A donor in a prolate valley and a parabolic well

The masses along x, y and z are 1, 1 and 5. In effective atomic units H = ½p_x² + ½p_y² + 0.1p_z² + 0.1z² − 1/r. Enclose E, the lowest level with L_z = m = 1 and even parity under z → −z, in the 3D continuum.

Bounds are rounded outwards (lower ones down, upper ones up). Gaps and percentages come from the printed numbers.

Without the attraction the spectrum starts at E₀ = 0.1, the zero-point energy of the well.

Lowering every inverse mass to 0.2 and dropping the harmonic term leaves a Coulomb level with n = 2, so E ≥ −1/(2·0.2·2²) ≥ −0.6250. The kinetic energy contains 0.1(p_x² + p_y² + p_z²) and 0.4(p_x² + p_y²). Each can take part of the charge, as a Coulomb problem in 3 and 2 dimensions with n ≥ 2 and 3/2. Shares in the ratio 0.8 : 1.8 give E ≥ −1/5.2 ≥ −0.1924. From above, the trial function r e^(−λr) with nℓ = 2p has ⟨H⟩ = 0.42λ² − 0.5λ + 0.15/λ², and λ = 0.98 gives E ≤ 0.0696.

To prove E ≥ ε, show that H − ε has no negative eigenvalue. For a share t of the kinetic energy, write H − ε = [t(p² + λ²)/2 − 1/r] + W. The bracket is diagonal in the Sturmians, which are Coulomb functions with the common exponent λ and ⟨1/r⟩ = 1. Its entries are tλn − 1, with n = radial nodes + ℓ + 1, so only the first few are negative. W is a sum of squares ‖Xψ‖². Projecting each Xψ on a few Sturmians can only lower it, and leaves a finite matrix (Bazley–Fox).

Take t = 0.2, λ = 1.35 and ε = −0.1823, so that W = 0.4(p_x² + p_y²) + 0.1z² + 0.00005. Drop the last term, which is positive. Let c₁ to c₈ be ψ's coefficients on (nℓ) = 2p, 3p, 4p, 4f, 5p, 5f, 6p, 6f. The bracket is nonnegative on all others, and on these it gives
  −0.46c₁² − 0.19c₂² + 0.08c₃² + 0.08c₄² + 0.35c₅² + 0.35c₆² + 0.62c₇² + 0.62c₈².
Projected on n ≤ 4, the term in p_x² + p_y² adds
  0.8400(c₁ + (3/7)c₂ − (2√10/35)c₃ + 0.3794c₄ − (3√5/70)c₅ + (6√30/245)c₆)²
  + 0.9257(c₂ + (√10/10)c₃ − (√15/210)c₄ − (√5/10)c₅ + (2√30/35)c₆)²
  + 0.6480(c₃ − (√6/42)c₄ + (√2/2)c₅ − (2√3/21)c₆)²
  + 0.3086(c₄ + (√2/4)c₆)²
  + 0.2700(c₅)²
  + 0.2700(c₆)².
The term in z² adds
  0.1219(c₁ − (3/2)c₂ + (3√10/10)c₃ + (8√15/15)c₄ − (√5/10)c₅ − (2√30/15)c₆)²
  + 0.2134(c₂ − (3√10/5)c₃ − 1.180c₄ + (3√5/5)c₅ + 2.295c₆ − (2√35/35)c₇ − (8√15/35)c₈)².
The sum has the diagonal 0.502, 1.38, 1.73, 1.33, 1.39, 1.97, 0.644, 0.787. Eliminating c₈ down to c₁ gives the pivots 0.787, 0.639, 1.71, 1.22, 1.07, 1.04, 0.766, 0.044. With no negative pivots, E ≥ −0.1823.

Now every square is projected on n ≤ N + 1 and ℓ ≤ max ℓ + 1. The upper bound is Rayleigh–Ritz's on n ≤ N, with its own λ, and both are checked in interval arithmetic.
N | max ℓ | functions | λ | t | lower | upper | gap/binding | seconds, given λ
2 | 1 | 1 | 1.5 | 0.17 | −0.180 | 0.07 | 1.3 | 0.04
3 | 2 | 2 | 1.7 | 0.13 | −0.168 | 0.06 | 1.2 | 0.04
4 | 3 | 4 | 1.5 | 0.14 | −0.128 | −0.047 | 0.41 | 0.04
6 | 5 | 9 | 1.5 | 0.12 | −0.108 | −0.078 | 0.15 | 0.03
8 | 7 | 16 | 1.5 | 0.12 | −0.1009 | −0.0889 | 0.061 | 0.03
11 | 10 | 30 | 2 | 0.079 | −0.0978 | −0.0936 | 0.021 | 0.03
15 | 14 | 56 | 2 | 0.078 | −0.09671 | −0.09600 | 0.0036 | 0.04
21 | 18 | 108 | 2.5 | 0.054 | −0.096547 | −0.096426 | 6.2e-4 | 0.05
29 | 22 | 198 | 3 | 0.039 | −0.0965262 | −0.096503 | 1.2e-4 | 0.08
41 | 28 | 378 | 4 | 0.023 | −0.09652272 | −0.0965206 | 1.1e-5 | 0.3
56 | 36 | 684 | 4 | 0.023 | −0.096522468 | −0.096522369 | 5.0e-7 | 0.7
The binding energy obeys 0.196522369 ≤ E₀ − E ≤ 0.196522468, and relative gaps use its lower end. The earlier lower bounds fall short of the best upper one by 269% (heaviest mass), 49% (split charge) and 44% (the worked projection).

At N = 29 and ε = −0.0965262, W = 0.4805(p_x² + p_y²) + 0.0805|p_z − iz|² + 0.0195z² + 0.0015262. Without the term in p_x² + p_y², the bound is −2.2; without |p_z − iz|², the bound is −0.1005; without z², the bound is −0.1055.

Keeping only the lowest angular momenta, at N = 29 and the same λ, with t searched afresh:
max ℓ | its weight in ψ at N = 56 (uncertified) | lower | upper
1 | 0.7134 | −0.181 | 0.06
3 | 0.1976 | −0.111 | −0.048
5 | 0.0601 | −0.1015 | −0.078
7 | 0.0191 | −0.0985 | −0.0894
9 | 0.0063 | −0.09725 | −0.0936

The best Ritz function's moments (uncertified), with the first trial's in brackets, are ⟨1/r⟩ ≈ 0.368 (0.490), ⟨x² + y²⟩ ≈ 14.1 (6.25), ⟨z²⟩ ≈ 0.437 (1.56), ⟨p_x² + p_y²⟩ ≈ 0.339 (0.768) and ⟨p_z²⟩ ≈ 0.579 (0.192).

Other levels, bounded the same way:
sector | level | lower | upper | level − E ≥ | ≤
m = 0, even in z | 1 | −0.77555 | −0.77553 | −0.67903 | −0.67900
m = 2, even in z | 1 | 0.02165 | 0.02221 | 0.11817 | 0.11874

Varying the coefficient of z²:
coefficient of z² | E₀ | binding at least | at most
0.016 | 0.04 | 0.18448 | 0.18449
0.064 | 0.08 | 0.19365 | 0.19366
0.1 | 0.1 | 0.19652 | 0.19653
0.256 | 0.16 | 0.20212 | 0.20216